Ground-state bootstrap of two coupled Kerr oscillators

Bosonic modes a and b have, with no cut-off on the number of quanta,
  H = a†²a² + b†²b² − (a†²b + b†a²) + 2(a†b + b†a).
Bound its lowest eigenvalue E₀ on both sides.

Bounds, including derived ones, are rounded outwards (lower ones down, upper ones up). Widths and growth factors come from the printed numbers, and keep two significant digits.

Means are taken in a ground state, averaged over complex conjugation, so they are real. The equations of motion are
  [a, H] = 2a†a² − 2a†b + 2b
  [b, H] = 2b†b² − a² + 2a
Stationarity, ⟨[O, H]⟩ = 0, gives
  O = a: 2⟨a†a²⟩ − 2⟨b†a⟩ + 2⟨b⟩ = 0
  O = b: 2⟨b†b²⟩ − ⟨a²⟩ + 2⟨a⟩ = 0
  O = a²: 4⟨a†a³⟩ − 4⟨a†ab⟩ + 2⟨a²⟩ + 4⟨ab⟩ − 2⟨b⟩ = 0
  O = a†b: −2⟨a†b†a²⟩ + 2⟨b†²ab⟩ − ⟨a†a²⟩ + 2⟨b†ab⟩ + 2⟨a†a⟩ − 2⟨b†b⟩ = 0
  O = ab: 2⟨a†a²b⟩ + 2⟨b†ab²⟩ − ⟨a³⟩ − 2⟨b†²a⟩ + 2⟨a²⟩ + 2⟨b²⟩ = 0
No operator lowers the ground energy, so ⟨O†[H, O]⟩ ≥ 0:
  O = a: −2⟨a†²a²⟩ + 2⟨b†a²⟩ − 2⟨b†a⟩ ≥ 0
  O = a†: 2⟨a†²a²⟩ − 2⟨b†a²⟩ + 4⟨a†a⟩ + 2⟨b†a⟩ ≥ 0
  O = b: −2⟨b†²b²⟩ + ⟨b†a²⟩ − 2⟨b†a⟩ ≥ 0
  O = b†: 2⟨b†²b²⟩ − ⟨b†a²⟩ + 2⟨b†a⟩ + 4⟨b†b⟩ ≥ 0
  O = a†a: 4⟨b†a²⟩ − 2⟨b†a⟩ ≥ 0
  O = a†b: 2⟨a†²b†a²b⟩ − 2⟨a†b†²ab²⟩ + ⟨a†b†a³⟩ − 2⟨b†²a²b⟩ − 2⟨a†b†a²⟩ + 4⟨a†b†ab⟩ + 2⟨b†²ab⟩ − 2⟨b†²b²⟩ + ⟨b†a²⟩ − 2⟨b†a⟩ ≥ 0

By themselves, squares O†O with O above degree 2 add nothing, since their leading terms can't cancel. They count in the rows that impose both ⟨O†O⟩ ≥ 0 and ⟨O†[H, O]⟩ ≥ 0. The table has the least and greatest ⟨H⟩ that the constraints allow, for all O up to a degree, from exactly checked semidefinite duals. The width between them is relative to 1.29, the best upper bound's gain over the best coherent state, whose energy is about −5.803.

constraints | free moments | lower | upper | width | seconds
squares only | 37 | −7.113 | none | — | 0.05
both, degree 2 | 55 | −7.109 | −2.70 | 3.4 | 0.2
both, degree 3 | 126 | −7.089900 | −7.075 | 0.012 | 2
both, degree 4 | 236 | −7.08982348 | −7.08982318 | 2.3×10⁻⁷ | 25

A trial state with 30 oscillator states a mode gives E₀ ≤ −7.08982347. With constraints left out at degree 3, each bound's distance from the opposite end of the best interval, [−7.08982348, −7.08982347], grows by the factor in brackets:

restriction | lower | upper
O above degree 2 only annihilates | −7.0981 (×110) | −5.14 (×130)
O above degree 2 has at most one creation operator | −7.0911 (×17) | −5.97 (×76)
no O above degree 2 mixes modes | −7.0938 (×52) | −5.82 (×86)
⟨O†[H, O]⟩ ≥ 0 only to degree 2, stationarity kept | −7.09021 (×5.1) | −6.13 (×65)
⟨O†O⟩ only to degree 2 | −7.0965 (×87) | −6.87 (×15)

With ⟨H⟩ at most the trial state's energy, the constraints bound other means, beside uncertified values.

mean of | certified at degree 3 | an optimum with squares only
a†a | [2.55884, 2.55919] | 2.56
b†b | [2.22420, 2.22453] | 2.22
a†²a² | [5.5992, 5.6006] | 5.58
a† + a | [−3.03091, −3.03042] | −3.01
a†² + a² | [3.88059, 3.88155] | 3.77
a†b + b†a | [−4.64875, −4.64814] | −4.64
a†b† + ab | [−3.15365, −3.15271] | −3.02
a†b†ab | [5.0051, 5.0065] | 5.01

The best coherent state, rounded to a = −1.5 and b = 1.4, gives E₀ ≤ −5.795. The ratio ⟨a†²a²⟩/⟨a†a⟩² is in [0.8549, 0.8554], so the number distribution is narrower than Poisson's. The variance of a + a† is in [0.8118, 0.8165], below the vacuum's 1. The covariance of a†a and b†b is negative, in [−0.6879, −0.6848].